Inner projections for a two-electron quantum dot

Two electrons in ℝ² have H = ½(p₁² + p₂² + r₁² + r₂²) + V in oscillator units, with V = 8/r at distance r. In effective atomic units that is ω = 1/64. E is the third level with relative angular momentum 4 (a singlet) and an unexcited centre of mass.

Bounds are rounded outwards (lower ones down, upper ones up). Gaps come from the printed numbers.

Write the state as f(r) times the free r⁴ exp(−r²/4). On f, H = 6 + K + V, and means ⟨…⟩ have the weight r⁹ exp(−r²/2). Here Krᵏ = k rᵏ − k(k + 8) rᵏ⁻², so Kr = −9/r + r, Kr² = −20 + 2r², Kr³ = −33r + 3r³ and Kr⁴ = −48r² + 4r⁴. Its levels are 0, 2, 4, 6, 8, 10, … ⟨Krᵏ⟩ = 0 and ⟨r⟩ = μ = (315/128)√(π/2) ≈ 3.084328 give ⟨r⁻¹⟩ = (1/9)μ, ⟨r²⟩ = 10, ⟨r³⟩ = 11μ, ⟨r⁴⟩ = 120, ⟨r⁵⟩ = 143μ, ⟨r⁶⟩ = 1680, ⟨r⁷⟩ = 2145μ, ⟨r⁸⟩ = 26880 and ⟨r⁹⟩ = 36465μ.

Schwarz's inequality gives V ≥ |g⟩⟨g|/⟨g²/V⟩ for any g. Choosing g = (K − ε)f makes this weaker repulsion solvable: it lifts as many of K's levels above ε as the quadratic form G = ⟨fg⟩ + ⟨g²/V⟩ has negative directions. Try f = 1 − (1/5)r² + (1/120)r⁴, with Kf = 4 − (4/5)r² + (1/30)r⁴ and 1/V = r/8:
⟨f²⟩ = ⟨1 − (2/5)r² + (17/300)r⁴ − (1/300)r⁶ + (1/14400)r⁸⟩ = 1 − 4 + 34/5 − 28/5 + 28/15 = 1/15
⟨rf²⟩ = ⟨r − (2/5)r³ + (17/300)r⁵ − (1/300)r⁷ + (1/14400)r⁹⟩ = μ − (22/5)μ + (2431/300)μ − (143/20)μ + (2431/960)μ = (137/1600)μ.
So G ≈ 0.033012(ε − 4)² − 0.066667(ε − 4), negative from 4.000 to 6.019. K's next level is 6, so this proves only E − 6 ≥ 6.

At ε = 6.35, two of four levels must be lifted:
f = 1 − 9.542r + 7.6183r² − 2.0247r³ + 0.17423r⁴
g = 85.878/r − 158.716 + 117.8648r − 41.502645r² + 6.782745r³ − 0.4094405r⁴
⟨fg⟩ ≈ −0.3258
⟨g²/V⟩ ≈ 0.2631;
f = 1 − 2.4042r + 1.9811r² − 0.6192r³ + 0.063602r⁴
g = 21.6378/r − 45.972 + 33.29607r − 11.670681r² + 2.07432r³ − 0.1494647r⁴
⟨fg⟩ ≈ −0.0993558
⟨g²/V⟩ ≈ 0.0993329.
G ≈ [[−0.0627, −1.61×10⁻⁷], [−1.61×10⁻⁷, −0.0000229]] is negative definite, so E − 6 ≥ 6.35. Bazley's projection on 3, 4, 8, 16 and 32 of K's eigenfunctions gives 6.000, 6.3729, 6.37505, 6.375299 and 6.37531387.

Building f from the first n of 1, r, r², …, with Rayleigh–Ritz in the same, encloses E − 6. Gaps are relative to V's shift of this level, about 2.38.
n | lower | upper | gap | time
6 | 6.37510 | 6.37541 | 0.013% | 20 ms
8 | 6.37531469501 | 6.37531469523 | 9.2×10⁻⁹% | 30 ms
So 12.37531469501 ≤ E ≤ 12.37531469523.